An electron in a disc with a magnetic field, a flux line and a Robin wall: Temple and Lehmann bounds

In effective atomic units, H = ½(−i∇ + A)² acts in the 2D continuum region r < 3, with ∂ψ/∂r = 0.25ψ at r = 3. The vector potential A_φ = 0.25r + 0.25/r describes a uniform field B = 0.5 and a line of 0.25 flux quanta at the centre. States go as e^(imφ). The wave function is regular at r = 0. Enclose E, the lowest level with m = 0. Levels are counted within that sector.

Bounds, including intermediate ones, are rounded outwards (lower ones down, upper ones up). Gaps and percentages come from the printed numbers.

If E < ρ ≤ E₂, the second level, then (H − E)(H − ρ) ≥ 0. That gives Temple's E ≥ ⟨H⟩ − variance/(ρ − ⟨H⟩) whenever ⟨H⟩ < ρ. Here ½(m/r + A_φ)² = 0.03125/r² + 0.0625 + 0.03125r², so the kinetic energy has angular momentum 1/4. Since 0.0625 + 0.03125r² ≥ 0.0625, and the second level without it is at least 0.909, E₂ ≥ 0.9715. Rounding down, take ρ = 0.97.

Put r = 3x and write the radial function as r^(1/4) f(x). On 0 < x < 1,
  Hf = [−16x f″ − 24f′ + (18x + 81x³)f]/(288x).
The measure is x^(3/2) dx, and f needs f′(1) = ½f(1). The first three basis functions are
  f₁ = 3 + x²,  Hf₁ = −13/144 + (29/32)x² + (9/32)x⁴
  f₂ = 7x² − 3x⁴,  Hf₂ = −35/18 + (55/16)x² + (57/32)x⁴ − (27/32)x⁶
  f₃ = 11x⁴ − 7x⁶,  Hf₃ = −11x² + (761/48)x⁴ + (85/32)x⁶ − (63/32)x⁸
i, j | ⟨fᵢ, fⱼ⟩ | ⟨fᵢ, Hfⱼ⟩ | ⟨Hfᵢ, Hfⱼ⟩
1, 1 | 992/195 | 69643/89505 | 1022129/6683040
1, 2 | 2656/663 | 88793/125307 | 8306213/33415200
2, 2 | 5344/1547 | 3005537/3132675 | 24368371/35890400
1, 3 | 2144/663 | 5599/8925 | ≈0.314676183
2, 3 | 26144/8925 | 3367991/3364725 | ≈0.970779375
3, 3 | 39328/15225 | 10468963/8541225 | ≈1.91415457

Alone, f₁ has ⟨H⟩ = 69643/455328 ≈ 0.152951 and variance 0.006670. Subtracting 0.006670/0.8170 ≈ 0.008164 gives E ≥ 0.14478.
The 2×2 secular equation ε² − 1.24014ε + 0.160258 ≈ 0 has roots 0.14655 and 1.0936 (rounded up), so E ≤ 0.14655. Lehmann's vector, which maximizes the Temple bound, is near
  f = 11f₁ − 3f₂ = 33 − 10x² + 9x⁴,
  Hf = 697/144 − (11/32)x² − (9/4)x⁴ + (81/32)x⁶,
with ⟨H⟩ ≈ 0.1465461637 and variance 5.1497e-6. Subtracting 5.1497e-6/0.82345 ≈ 0.0000062538 gives E ≥ 0.14653990.
The 3×3 secular equation ε³ − 4.72257ε² + 4.40159ε − 0.546753 ≈ 0 has roots 0.14655, 1.0617 and 3.5144 (rounded up), so E ≤ 0.14655. Lehmann's vector is near
  f = 189f₁ − 49f₂ − f₃ = 567 − 154x² + 136x⁴ + 7x⁶,
  Hf = 11263/144 + (443/32)x² − (2399/48)x⁴ + (619/16)x⁶ + (63/32)x⁸,
with ⟨H⟩ ≈ 0.14654465 and variance 3.292e-6. Subtracting 3.292e-6/0.8235 ≈ 0.00000400 gives E ≥ 0.14654065.

More polynomials close the gap, which is given relative to Δ = E₂ − E ≈ 0.914:
functions | Ritz upper | Temple with Ritz's vector | Lehmann lower | gap/Δ | seconds
1 | 0.1530 | 0.1447 | 0.1447 | 0.0091 | 0.002
2 | 0.1465433 | 0.1465395 | 0.1465399 | 3.7e-6 | 0.003
3 | 0.1465432 | 0.1465402 | 0.1465409 | 2.5e-6 | 0.003
4 | 0.146542935433 | 0.146542935346 | 0.146542935355 | 8.5e-11 | 0.004

The lower bound that each floor gives, with three functions (the last is min Hψ/ψ for a polynomial with one node):
floor | ρ | Lehmann
potential's minimum | 0.9715 | 0.14654096
local energy | 1.06 | 0.14654259
At ρ = 0.97, raising the lower bound from 0.1465409 to 0.146542935355 closes 88% of the 3-function gap.

Local-energy bounds on the same level as the outer wall moves:
outer wall's r | lower | upper
2.1 | 0.05845 | 0.05846
2.7 | 0.11354 | 0.11355
3 | 0.14654 | 0.14655
3.9 | 0.25502 | 0.25503
Enlarging the cavity from 2.1 to 2.7 raises the level, which couldn't happen with ψ = 0 on that wall.